A parabolic quantum dot with Dresselhaus coupling in a magnetic field

An electron in the continuum plane has H = ½π² + 1.125r² + 0.75(σ_xπ_x − σ_yπ_y) − 0.1σ_z, with π = p + 2(−y, x) for a field B = 4, Pauli matrices σ and ħ = m = e = 1. Enclose E, the lowest level with J = L_z − σ_z/2 = 1/2.

Bounds, including intermediate ones, are rounded outwards (lower ones down, upper ones up). Relative gaps and percentages come from the printed numbers.

The Fock–Darwin frequencies are Ω = √(2.25 + 4) = 2.5 and Ω ± B/2 = 4.5 and 0.5. With n₊ and n₋ circular quanta, L_z = n₊ − n₋ and the energy is 2.5 + 4.5n₊ + ½n₋ − 0.1σ_z. The coupling raises n₊ while turning ↓ to ↑, with the squared element (0.75·4.5)²(n₊ + 1)/2.5 = 4.55625(n₊ + 1), and raises n₋ while turning ↑ to ↓, with 0.05625(n₋ + 1). The sector is a chain with energies aᵢ and bonds bᵢ from i to i + 1:
i | n₊, n₋, spin | aᵢ | bᵢ²
0 | 0, 0, ↓ | 2.6 | 4.55625
1 | 1, 0, ↑ | 6.9 | 0.05625
2 | 1, 1, ↓ | 7.6 | 9.1125
3 | 2, 1, ↑ | 11.9 | 0.1125
4 | 2, 2, ↓ | 12.6 | 13.66875
5 | 3, 2, ↑ | 16.9 | 0.16875
6 | 3, 3, ↓ | 17.6 | 18.225

Read as a gauge field, the coupling costs 0.5625, and the diamagnetic inequality gives H ≥ 1.5 − 0.5625 − 0.1 = 0.8375. Completing a square on each mode instead leaves 2.5 + 0.1 − 1.0125 for ↓ and 2.5 − 0.1 − 0.1125 for ↑, so H ≥ 1.5875.

Cutting the chain gives upper bounds. For lower bounds, Cauchy–Schwarz trades each bond b of the tail for shifts −w and −b²/w of its two sites. If the tail then stays above ε, there are at most as many levels below ε as negative pivots dᵢ = aᵢ − ε − bᵢ²/dᵢ₊₁.

Keep 3 sites, with w alternating between 0.92 and 0.012 from b₂ on. Site 3 becomes 11.9 − 0.012 − 9.1125/0.92 ≥ 1.98310, and site 4 becomes 12.6 − 0.92 − 0.1125/0.012 ≥ 2.30500. Every two sites these rise by 0.048 and 0.31. At ε = 1.71870:
  d₂ = 5.8813 − 0.92 ≈ 4.9613
  d₁ = 5.1813 − 0.05625/4.9613 ≈ 5.1699622
  d₀ = 0.8813 − 4.55625/5.1699622 ≈ 0.0000073
With no negative pivots, E ≥ 1.71870. The plain cut at ε = 1.71897 has
  d₂ = 5.88103
  d₁ = 5.18103 − 0.05625/5.88103 ≈ 5.1714653
  d₀ = 0.88103 − 4.55625/5.1714653 ≈ −0.0000066
With one negative pivot, E ≤ 1.71897.

Keep 5 sites, with w alternating between 0.92 and 0.012 from b₄ on. Site 5 becomes 16.9 − 0.012 − 13.66875/0.92 ≥ 2.030663043, and site 6 becomes 17.6 − 0.92 − 0.16875/0.012 ≥ 2.617500000. Every two sites these rise by 0.048 and 0.31. At ε = 1.718714172:
  d₄ = 10.881285828 − 0.92 ≈ 9.9613
  d₃ = 10.181285828 − 0.1125/9.9613 ≈ 10.1699921
  d₂ = 5.881285828 − 9.1125/10.1699921 ≈ 4.98526743
  d₁ = 5.181285828 − 0.05625/4.98526743 ≈ 5.1700025818
  d₀ = 0.881285828 − 4.55625/5.1700025818 ≈ 0.0000000012
With no negative pivots, E ≥ 1.718714172. The plain cut at ε = 1.718714201 has
  d₄ = 10.881285799
  d₃ = 10.181285799 − 0.1125/10.881286 ≈ 10.17094695
  d₂ = 5.881285799 − 9.1125/10.17094695 ≈ 4.985351522
  d₁ = 5.181285799 − 0.05625/4.985351522 ≈ 5.17000274308
  d₀ = 0.881285799 − 4.55625/5.17000274308 ≈ −0.00000000034
With one negative pivot, E ≤ 1.718714201.

In exact arithmetic, with gaps relative to the oscillator energy 2.5:
sites | first w | lower | upper | relative gap | seconds
1 | 0.92 | 1.67 | 2.61 | 0.38 | 0.03
2 | 0.012 | 1.7186 | 1.7204 | 7.2e-4 | 0.03
3 | 0.92 | 1.71870 | 1.71897 | 1.1e-4 | 0.04
4 | 0.012 | 1.71871415 | 1.71871451 | 1.4e-7 | 0.04
5 | 0.92 | 1.718714172 | 1.718714201 | 1.2e-8 | 0.04

The eigenstate's weights on sites 0 to 4 are about 0.85406, 0.14558, 3.3e-4, 2.9e-5 and 3.3e-8 (uncertified). They give ⟨σ_z⟩ ≈ −0.709. Second-order perturbation theory from site 0 gives 2.6 − 4.55625/4.3 ≈ 1.540, which is below the best lower bound by 7.1% of 2.5.

The lowest level at six values of J:
J | without the coupling | lower | upper
3/2 | 7.1 | 5.54169 | 5.54170
1/2 | 2.6 | 1.71871 | 1.71872
−1/2 | 2.4 | 2.07071 | 2.07072
−3/2 | 2.9 | 2.48360 | 2.48361
−5/2 | 3.4 | 2.91495 | 2.91496
−7/2 | 3.9 | 3.35638 | 3.35639
Of these, J = 1/2 is the lowest. Any other J has n₊ ≥ 2 or n₋ ≥ 4, so its quanta carry at least 2. Completing squares with a share 0.7 of that energy absorbs the coupling, and leaves at least 2.5 + 0.3·2 + min(0.1 − 1.0125/0.7, −0.1 − 0.1125/0.7) ≥ 1.753, so J = 1/2 is the ground state.